Cutting an 11-site piece of the triangular lattice into fragments: lower bounds in the Hubbard model

The sites, with one orbital each, lie on a triangular grid:

 1   2   3   4   5   6
   7   8   9  10  11

The 19 nearest-neighbour bonds are 1–2–3–4–5–6, 7–8–9–10–11, 1–7, 2–7, 2–8, 3–8, 3–9, 4–9, 4–10, 5–10, 5–11 and 6–11. The Hamiltonian is H = −t Σ hᵢⱼ + Σ εᵢnᵢ + U Σ nᵢ↑nᵢ↓, where hᵢⱼ = Σσ (c†ᵢσ cⱼσ + h.c.) hops along a bond. Here t = 1 and U = 3, so energies are in units of t. The site energy εᵢ is −3 on sites 1 and 6, and 0 elsewhere.

We bound E₀, the lowest energy of this finite lattice model with 11 electrons, using interacting pieces of at most five sites.

Bounds are rounded outwards (lower ones down, upper ones up), unless marked “about”. Gaps and percentages come from the printed numbers.

From above, the best determinant found gives −16.875 and a Lanczos vector of spin 1/2 over 213,444 determinants gives E₀ ≤ −17.634, with a hopping energy of −14.4. For a lower bound, put xᵢ = nᵢ − 1 and qᵢ = xᵢ²/2. Since Σxᵢ = 0, the on-site terms equal 3Σqᵢ − 3x₁ − 3x₆ − 6, and any multiple μΣxᵢ can be subtracted. If H is cut into pieces, E₀ is at least the sum of their lowest eigenvalues, each taken over all electron numbers N and spins S (Anderson's bound).

Start with the triangles. Each term is shared equally among those of the nine pieces that contain it. Here μ = 0, which leaves a constant of −6. Like pieces share a row.

piece | how many | N, S | energy ≥
−(h₁₂ + h₁₇) − (1/2)h₂₇ + 3q₁ + q₂ + (3/2)q₇ − 3x₁ | 2 | 3, 1/2 | −2.462
−h₂₃ − (1/2)(h₂₈ + h₃₈) + q₂ + q₃ + q₈ | 5 | 2, 0 | −1.930
−(1/2)(h₂₇ + h₂₈) − h₇₈ + q₂ + q₈ + (3/2)q₇ | 2 | 2, 0 | −1.818

So E₀ ≥ −6 − 2×2.462 − 5×1.930 − 2×1.818 = −24.210. The pieces' ground states disagree: ⟨h₂₇⟩ is 0.71 in {1, 2, 7} but 1.19 in {2, 7, 8} (the symmetry-averaged trial state has 0.92), and ⟨q₇⟩ is 0.066 in {1, 2, 7} but 0.216 in {2, 7, 8} (the trial state has 0.179). Moving a little of a term to the piece where it contributes the higher energy raises the sum.

The next table tunes the shares, then adds a free-electron piece that spans the whole graph (its minimum is −Σ|one-electron levels|), and then lets overlapping pieces trade terms Sᵢ·Sⱼ, xᵢxⱼ and longer hops that cancel in the sum. Each entry has its own tuned μ. A piece that lies inside a larger one is dropped.

pieces | how many | sites in each | equal | tuned | free piece | trades | gap/hopping energy | seconds
bonds | 19 | 2 | −37.04 | −36.64 | −21.36 | −21.36 | 26% | 0.9
stars (a site and its neighbours) | 7 | 5 | −19.90 | −18.90 | −18.84 | −18.49 | 5.9% | 2.8
connected triples | 32 | 3 | −27.33 | −22.83 | −20.23 | −20.04 | 17% | 4.2
triangles | 9 | 3 | −23.80 | −23.48 | −20.25 | −20.25 | 18% | 0.7
connected sets of four | 52 | 4 | −26.13 | −19.93 | −19.44 | −19.17 | 11% | 16
fused triangles (joined in pairs where they share a bond) | 8 | 4 | −21.05 | −20.04 | −19.44 | −19.29 | 12% | 1

For the stars, the three steps remove 44%, 3% and 15% of the equal shares' gap. Without the free piece, the tuned bonds do worse than simply dropping U, which gives about −26.19.

Here is a whole certificate on the stars, with the shares from the column “free piece” rounded. Here μ = −0.05, which leaves a constant of −6. Copies are images under the symmetry (1↔6, 2↔5, 3↔4, 7↔11, 8↔10). A piece's slack is its mean in the symmetry-averaged trial state less its bound.

piece | copies | N, S | energy ≥ | slack
−0.78h₁₂ − 0.83h₁₇ − 0.07h₂₃ − 0.53h₂₇ − 0.21h₂₈ − 0.14h₃₈ − 0.35h₇₈ + 3q₁ + 1.63q₂ + 0.04q₃ + 1.92q₇ + 0.65q₈ − 2.65x₁ − 0.11x₂ − 0.04x₃ + 0.01x₇ + 0.08x₈ | 2 | 6, 0 | −2.221 | 0.112
−0.24h₂₃ − 0.13h₂₈ − 0.3h₃₄ − 0.23h₃₈ − 0.26h₃₉ − 0.19h₄₉ − 0.28h₈₉ + 0.22q₂ + 1.49q₃ + 0.37(q₄ + q₈) + 0.82q₉ + 0.07x₂ + 0.06x₃ + 0.08x₄ + 0.01x₈ + 0.02x₉ | 2 | 4, 0 | −0.865 | 0.174
−0.46h₂₃ − 0.32h₂₇ − 0.43h₂₈ − 0.36h₃₈ − 0.21h₃₉ − 0.49h₇₈ − 0.4h₈₉ + 1.15q₂ + 0.87q₃ + 1.08q₇ + 1.92q₈ + 0.44q₉ + 0.17x₂ + 0.14x₇ − 0.02x₈ + 0.06x₉ | 2 | 5, 1/2 | −1.409 | 0.198
−0.1h₃₄ − 0.04(h₃₈ + h₄,₁₀) − 0.08(h₃₉ + h₄₉) − 0.06(h₈₉ + h₉,₁₀) + 0.23(q₃ + q₄) + 0.06(q₈ + q₁₀) + 0.48q₉ + 0.01(x₃ + x₄ + x₈ + x₉ + x₁₀) | 1 | 5, 1/2 | −0.223 | 0.058
−0.22(h₁₂ + h₅₆) − 0.17(h₁₇ + h₆,₁₁) − 0.23(h₂₃ + h₂₈ + h₃₈ + h₄₅ + h₄,₁₀ + h₅,₁₀) − 0.15(h₂₇ + h₅,₁₁) − 0.3h₃₄ − 0.26(h₃₉ + h₄₉ + h₈₉ + h₉,₁₀) − 0.16(h₇₈ + h₁₀,₁₁) − 0.3(x₁ + x₆) − 0.08(x₂ + x₅) − 0.06(x₃ + x₄) − 0.1(x₇ + x₁₁) − 0.03(x₈ + x₁₀) − 0.12x₉ | 1 | free | −3.657 | 0.209

So E₀ ≥ −6 − 2×2.221 − 2×0.865 − 2×1.409 − 0.223 − 3.657 = −18.870. The slacks of all copies add up to 1.235, which is this certificate's gap up to rounding, and 32% of that lies in the piece on {2, 3, 7, 8, 9} and its image. The best entry in the table of all the cuts gives −18.49 ≤ E₀ ≤ −17.634.